Low levels of the Cornell potential for charmonium, bounded by tangent power laws

In the continuum in three dimensions, H = −0.625∇² + V(r), in GeV and GeV⁻¹, for two quarks of mass 1.6, with V(r) = −0.25/r + 0.15r. A level (n,ℓ) has n radial nodes and angular momentum ℓ. Bound (0,0), (0,1), (1,0), (1,1), (0,3), (2,0), (1,2), (2,1) and (3,0), with errors relative to each level's kinetic energy.

Bounds are rounded outwards (lower ones down, upper ones up). Errors and gaps come from the printed numbers.

Here V′ = 0.25/r² + 0.15 is positive, and V″ = −0.5/r³. If V is a convex function of h(r), each tangent c + a h lies below V and bounds every level from below, by min–max. Concavity gives upper bounds. Any contact radius t is valid. The tables round the best t, and give the tangent's a and c, the level in the potential a h, and the bound that results. Errors are measured from the middle of the node count's intervals, in the last table.

For h = −1/r, rV″ + 2V′ = 0.3 is positive, so V is convex in h. Then a = 0.25 + 0.15t² and c = 0.3t. The Coulomb levels give E ≥ c − 0.4a²/N², with N = n + ℓ + 1. This is best where t³V′ = 0.25t + 0.15t³ equals 1.25N².
level | N | t | a | c | level of a h | lower | error
(0,0) | 1 | 1.76 | 0.7146 | 0.5280 | −0.2043 | 0.323 | 42%
(0,1) | 2 | 3 | 1.600 | 0.9000 | −0.2560 | 0.644 | 29%
(1,0) | 2 | 3 | 1.600 | 0.9000 | −0.2560 | 0.644 | 69%
(1,1) | 3 | 4.1 | 2.7715 | 1.2300 | −0.3414 | 0.888 | 54%
(0,3) | 4 | 5 | 4.000 | 1.5000 | −0.4000 | 1.100 | 16%
(2,0) | 3 | 4.1 | 2.7715 | 1.2300 | −0.3414 | 0.888 | 79%
(1,2) | 4 | 5 | 4.000 | 1.5000 | −0.4000 | 1.100 | 44%
(2,1) | 4 | 5 | 4.000 | 1.5000 | −0.4000 | 1.100 | 66%
(3,0) | 4 | 5 | 4.000 | 1.5000 | −0.4000 | 1.100 | 83%

For h = r², rV″ − V′ = −0.75/r² − 0.15 is negative, so V is concave in h. Then a = 0.025(5 + 3t²)/t³ and c = 0.075(t − 5/t). The oscillator gives E ≤ c + M√(0.625a), with M = 4n + 2ℓ + 3. This is best where t³V′ = 0.25t + 0.15t³ equals 0.3125M².
level | M | t | a | c | level of a h | upper | error
(0,0) | 3 | 2.4 | 0.04029 | 0.0238 | 0.4761 | 0.500 | 31%
(0,1) | 5 | 3.6 | 0.02351 | 0.1658 | 0.6061 | 0.772 | 14%
(1,0) | 7 | 4.6 | 0.017589 | 0.2635 | 0.7339 | 0.998 | 29%
(1,1) | 9 | 5.4 | 0.014683 | 0.3356 | 0.8622 | 1.198 | 20%
(0,3) | 9 | 5.4 | 0.014683 | 0.3356 | 0.8622 | 1.198 | 6.8%
(2,0) | 11 | 6.2 | 0.012621 | 0.4045 | 0.9770 | 1.382 | 26%
(1,2) | 11 | 6.2 | 0.012621 | 0.4045 | 0.9770 | 1.382 | 16%
(2,1) | 13 | 7 | 0.011079 | 0.4714 | 1.0818 | 1.554 | 21%
(3,0) | 15 | 7.7 | 0.010014 | 0.5288 | 1.1867 | 1.716 | 25%

For h = r, V″ = −0.5/r³ is negative, so V is concave in h. Then a = 0.25/t² + 0.15 and c = −0.5/t. By scaling, E ≤ c + 0.625ε(1.6a)^(2/3), where ε is a node-count bound for −∇² + r.
level | ε | t | a | c | level of a h | upper | error
(0,0) | 2.3382 | 2.3 | 0.197259 | −0.21739 | 0.67743 | 0.461 | 15%
(0,1) | 3.3613 | 3.5 | 0.1704 | −0.1429 | 0.8833 | 0.741 | 3.9%
(1,0) | 4.088 | 4.3 | 0.16352 | −0.1163 | 1.0452 | 0.929 | 9.9%
(1,1) | 4.8845 | 5.1 | 0.15961 | −0.0980 | 1.2288 | 1.131 | 4.1%
(0,3) | 5.051 | 5.3 | 0.158900 | −0.09434 | 1.26693 | 1.1726 | 0.83%
(2,0) | 5.5206 | 5.8 | 0.15743 | −0.0862 | 1.3762 | 1.290 | 6.9%
(1,2) | 5.6298 | 5.9 | 0.15718 | −0.0847 | 1.4019 | 1.318 | 2.4%
(2,1) | 6.2077 | 6.6 | 0.155739 | −0.0758 | 1.5363 | 1.461 | 3.5%
(3,0) | 6.7868 | 7.2 | 0.15482 | −0.0694 | 1.6731 | 1.604 | 5.3%

A validated node count gives the true levels. They are shown with the gap between the best bounds above, the uncertified kinetic energy and mean radius, and the local power 1 + rV″/V′ there:
level | E between | envelope gap | ⟨T⟩ | ⟨r⟩ | power
(0,0) | 0.4245 and 0.4246 | 57% | 0.242 | 2.22 | 0.49
(0,1) | 0.7294 and 0.7295 | 32% | 0.299 | 3.43 | 0.75
(1,0) | 0.8931 and 0.8932 | 79% | 0.362 | 4.18 | 0.83
(1,1) | 1.1139 and 1.1140 | 59% | 0.415 | 5.10 | 0.88
(0,3) | 1.16909 and 1.16910 | 17% | 0.423 | 5.31 | 0.89
(2,0) | 1.2575 and 1.2576 | 86% | 0.470 | 5.76 | 0.90
(1,2) | 1.3068 and 1.3069 | 46% | 0.471 | 5.93 | 0.91
(2,1) | 1.4428 and 1.4429 | 70% | 0.518 | 6.54 | 0.92
(3,0) | 1.5739 and 1.5740 | 89% | 0.568 | 7.14 | 0.94

Of the eight steps between these levels in order of energy, the envelopes prove (0,0) < (0,1). Convexity in −1/r itself (Baumgartner–Grosse–Martin) puts (1,0) above (0,1), (2,0) above (1,1), (1,2) above (0,3), (2,1) above (1,2) and (3,0) above (2,1), in fact by 0.16, 0.14, 0.14, 0.14 and 0.13. Concavity in r² puts (1,1) below (0,3) and (2,0) below (1,2), in fact by 0.055 and 0.049.